A band-filling lower bound for the Hubbard model on the two-leg ladder at n = 7/8

Spin-½ electrons move on an infinite one-dimensional lattice with sites A and B in each cell. Each cell's bonds, with the far end's cell offset in brackets, are of two types:
  α (legs): A–A(1), B–B(1)
  β (rungs): A–B
Each site has three bonds.

  H = −Σ_bonds t T_ij + Σ_sites U d_i,

with T_ij = Σ_σ (c†_iσ c_jσ + h.c.), n_i = n_i↑ + n_i↓ and d_i = n_i↑ n_i↓. Here t = 1 and U = 16. There are n = 7/8 electrons per site, or 7/4 per cell, and e is the ground-state energy per site. How well does Pauli's principle for the Hubbard operators bound e?

Bounds are rounded outwards (lower ones down, upper ones up). Gaps and percentages come from the printed numbers.

All sites are equivalent, so a ground state averaged over lattice symmetries and spin rotations has ⟨n_iσ⟩ = 7/16. Split c_σ into ξ_σ = c_σ(1 − n_−σ) and η_σ = c_σ n_−σ. Their mean anticommutators are 9/16 and 7/16, with no cross term. On a site Σ_σ η†η = 2d and ξ†η = 0, so for any μ and λ, H − μN is a quadratic form in (ξ, η). Each level ε of the hopping matrix gives it the block [[ε − μ, ε − λ], [ε − λ, ε − μ + 8]]. Since 0 ≤ A†A ≤ {A, A†} for any sum A of these operators, the matching block of occupations lies between 0 and diag(9/16, 7/16). Its least energy f is the sum of the negative eigenvalues of that diagonal matrix times the form's block. They solve E² − τE + D = 0, with τ the product's trace and D its determinant. With both spins,
  e ≥ 0.875μ + 2 avg f(ε),
where avg is the mean over the levels.

At wave number k the levels solve ε² + (4 cos k)ε + 1 + 2 cos 2k = 0. Let w sum the products of t over the walks of j steps from A to each site. By j:
    1: 1 on A(−1), B, A(1). Σw² = 3.
    2: 3 on A; 2 on B(−1), B(1); 1 on A(−2), A(2). Σw² = 19.
    3: 7 on B; 6 on A(−1), A(1); 3 on B(−2), B(2); 1 on A(−3), A(3). Σw² = 141.
    4: 19 on A; 16 on B(−1), B(1); 10 on A(−2), A(2); 4 on B(−3), B(3); 1 on A(−4), A(4). Σw² = 1107.
    5: 51 on B; 45 on A(−1), A(1); 30 on B(−2), B(2); 15 on A(−3), A(3); 5 on B(−4), B(4); 1 on A(−5), A(5). Σw² = 8953.
    6: 141 on A; 126 on B(−1), B(1); 90 on A(−2), A(2); 50 on B(−3), B(3); 21 on A(−4), A(4); 6 on B(−5), B(5); 1 on A(−6), A(6). Σw² = 73789.
The moment M_j = avg ε^j is (−1)^j w at the start, and M_2j = Σw². So M_2 = 3, M_4 = 19, M_6 = 141 and M_8 = 1107, and odd ones vanish.

A site's |t| add up to 3, so x = ε/3 lies in [−1, 1], and any polynomial p(x) ≤ f there gives a bound. It suffices that p ≤ 0, p ≤ τ and p² − τp + D ≥ 0, which exact root isolation confirms. The mean of x^j is M_j/3^j.
  μ = 1.3, λ = −0.8: τ = ε + 2.2, D = (1197/1280)ε − 11781/5120, p = −0.595x² + 1.369x − 0.775, and 1.1375 + 2(−0.775 − 0.595 × 1/3) gives e ≥ −0.8092.
  μ = 1.1, λ = −0.6: τ = ε + 2.4, D = (1449/1280)ε − 10017/5120, p = −0.018x⁴ − 0.142x³ − 0.673x² + 1.442x − 0.644, and 0.9625 + 2(−0.644 − 0.673 × 1/3 − 0.018 × 19/81) gives e ≥ −0.7827.
  μ = 1, λ = −0.6: τ = ε + 2.5, D = 1.18125ε − 1.81125, p = 0.23x⁶ + 0.139x⁵ − 0.295x⁴ − 0.313x³ − 0.636x² + 1.462x − 0.589, and 0.875 + 2(−0.589 − 0.636 × 1/3 − 0.295 × 19/81 + 0.23 × 47/243) gives e ≥ −0.7765.
For the last, with each entry rounded from its exact value:
ε | τ | D | roots | f | p
−3 | −0.500 | −5.355 | −2.578, 2.078 | −2.578 | −2.578
−2.25 | 0.250 | −4.469 | −1.993, 2.243 | −1.993 | −1.997
−1.5 | 1.000 | −3.583 | −1.458, 2.458 | −1.458 | −1.459
−0.75 | 1.750 | −2.697 | −0.986, 2.736 | −0.986 | −0.991
0 | 2.500 | −1.811 | −0.587, 3.087 | −0.587 | −0.589
0.75 | 3.250 | −0.925 | −0.263, 3.513 | −0.263 | −0.269
1.5 | 4.000 | −0.039 | −0.010, 4.010 | −0.010 | −0.067
2.25 | 4.750 | 0.847 | 0.185, 4.565 | 0 | −0.002
3 | 5.500 | 1.733 | 0.335, 5.165 | 0 | −0.002

Upper bounds come from trial states. Uncorrelated sites, filled at random so as to minimize just the on-site terms, have energy 0. A Hartree–Fock state in a quadrupled cell (local spins up to 0.49, a net spin of 0.30 per site, densities that differ by up to 0.23 on equivalent sites) gives e ≤ −0.3632. Matrix-product states of bond dimension 16, 40 and 100 give e ≤ −0.4502, −0.4680 and −0.4774. A gap is the distance from a lower bound to −0.4774, relative to the energy 0.4774 gained over the uncorrelated sites.

Higher degrees use longer walks:
highest degree allowed | μ | λ | lower bound | gap | seconds
2 | 1.3 | −0.8 | −0.8092 | 70% | 0.2
4 | 1.1 | −0.6 | −0.7827 | 64% | 0.1
6 | 1 | −0.6 | −0.7765 | 63% | 0.1
8 | 1.07 | −0.62 | −0.7707 | 61% | 0.2
12 | 0.95 | −0.61 | −0.7661 | 60% | 0.2
16 | 0.95 | −0.61 | −0.7647 | 60% | 0.3
24 | 0.93 | −0.61 | −0.7636 | 60% | 0.5

Bounding the two parts of H separately gives −1.4228 for the free band (at degree 24) and 0 for the on-site term, a gap of 198%. The table's last row closes 70% of that. With λ = μ, so that no multiple of ξ†η = 0 is added to H − μ Σ c†c, degree 24 gives −0.9523 in place of −0.7636.

Anderson's bound instead spreads one cell of H − μN over equivalent terms of an operator h on the sites A0 B0 A1 B1 A2 B2, numbered from 1, and takes its lowest level over all particle numbers. Sites are named by position, so B1 is site B of cell 1. The best weights, at μ = 2.09, round to
  h = −2(T_13 + T_24 + T_35 + T_46)/4 − 0.47(T_12 + T_56)/2 − 0.53 T_34 + 16.14(d_1 + d_2 + d_5 + d_6)/4 + 15.86(d_3 + d_4)/2 − 2.08(n_1 + n_2 + n_5 + n_6)/4 − 2.1(n_3 + n_4)/2.
With 0, 1, 2, … electrons the lowest levels are about 0.00, −1.99, −3.42, −4.07, −4.60, −4.814, −4.814, −1.57, 1.95, 5.60, 9.44, 16.10, 23.64. The proved minimum gives e ≥ [−4.8140 + 2.09 × 1.75]/2 ≥ −0.5783. A separate certificate, not shown, has less rounded coefficients, and its own minimum over all particle numbers gives −0.5782.
Below, n varies, and new upper bounds are from mean-field states.
n | separate parts | degree 24 | cluster | upper bound
1/4 | −0.7021 | −0.6884 | −0.6881 | −0.5683
1/2 | −1.1430 | −1.0047 | −0.9443 | −0.7179
3/4 | −1.3608 | −0.9609 | −0.7847 | −0.5683
7/8 | −1.4228 | −0.7636 | −0.5782 | −0.4774
1 | −1.4434 | −0.3446 | −0.2631 | −0.1851
The cluster beats the degree-24 bound in every row.

Result: −0.5782 ≤ e ≤ −0.4774, a gap of 21%. The lower bound comes from the separate certificate for the cluster. The best mean-field energy found, −0.3632, is too high by 0.1142 to 0.2150.